Barta's bound for the Heisenberg model on a 10-site fragment of the body-centred cubic lattice

For 10 spins 1/2, H = Σ Sᵢ·Sⱼ over 16 bonds: 1–3, 1–4, 2–3, 2–4, 3–5, 3–6, 3–7, 4–6, 4–7, 4–8, 5–9, 6–9, 6–10, 7–9, 7–10, 8–10. Bound the lowest energy E with total Sᶻ = 1, and the step from E to the lowest energy with Sᶻ = 2.

Bounds are rounded outwards (lower ones down, upper ones up) unless marked “about”. Errors and the step's range come from the printed bounds.

Rotating the sublattice {3,4,9,10} by π about z (Marshall) makes every exchange element −1/2, so E ≥ min Hψ/ψ for any ψ > 0 on the 210 configurations with 4 spins down. By Lieb–Mattis the ground state has spin (6 − 4)/2 = 1, so E is its energy. If a counts antiparallel bonds, ψ = 1 has Hψ/ψ = 4 − a. As a is at most 16 and averages 16×2×4×6/(10×9) = 128/15, −12 ≤ E ≤ −4.533.

Take ψ = tᵃ with t = 1.27. Exchanging an antiparallel bond's spins adds −½t^(the change in a) to the diagonal energy. The worst configuration at each a:
a | configurations | down spins of the worst | Hψ/ψ
16 | 1 | {3,4,9,10} | −4 − ½(2t⁻³ + 10t⁻⁵ + 4t⁻⁷) ≥ −6.377
13 | 2 | {3,4,8,9} | −2.5 − ½(t³ + 7t⁻³ + 5t⁻⁵) ≥ −5.990
12 | 6 | {5,6,7,8} | −2 − ½(2t⁻¹ + 6t⁻³ + 4t⁻⁵) ≥ −4.858
11 | 18 | {4,5,6,7} | −1.5 − ½(3t + 5t⁻¹ + 3t⁻³) ≥ −6.106
10 | 23 | {3,4,6,7} | −1 − ½(6t + 4t⁻¹) ≥ −6.385
9 | 44 | {3,6,9,10} | −0.5 − ½(t⁷ + t + 5t⁻¹ + 2t⁻³) ≥ −6.257
8 | 61 | {1,4,6,9} | −½(3t³ + 5t) ≥ −6.248
7 | 38 | {1,3,5,8} | 0.5 − ½(4t³ + 3t) ≥ −5.502
6 | 15 | {6,7,9,10} | 1 − ½(6t³) ≥ −5.146
5 | 2 | {1,2,3,5} | 1.5 − ½(2t⁵ + 3t³) ≥ −4.877
So E ≥ −6.385. Raising t worsens the row a = 10, and lowering it a = 16. Numerically, those values of a hold 9.8% and 37% of the true state's weight.

For comparison, H is the sum of the stars of 3 and 5 bonds around {3,4,9,10}, with the minima −(3 + 2)/4 and −(5 + 2)/4, so E ≥ −2×1.25 − 2×1.75 = −6.

The eigenvector certifies −5.76245 ≤ E ≤ −5.76244. Barta's and Rayleigh's bounds, each optimized, with parameters counted after symmetry and errors relative to that upper end:
  tᵃ (1 parameter): −6.384 (11%) and −5.463 (5.2%)
  a factor per bond and site (9 parameters): −6.034 (4.7%) and −5.708 (0.94%)
  + pairs at distance 2 (17 parameters): −5.938 (3.0%) and −5.733 (0.51%)
  + all pairs (17 parameters): −5.938 (3.0%) and −5.733 (0.51%)
Rayleigh's best t is about 1.344, and at its unrounded value Barta's bound is about −7.4.

With 3 spins down, such functions give [−4.671, −4.517]. So by them alone the step lies between −4.671 + 5.733 = 1.062 and −4.517 + 5.938 = 1.421. That sector's eigenvector certifies [−4.53059, −4.53058], and the two eigenvectors narrow the difference to [1.23185, 1.23187].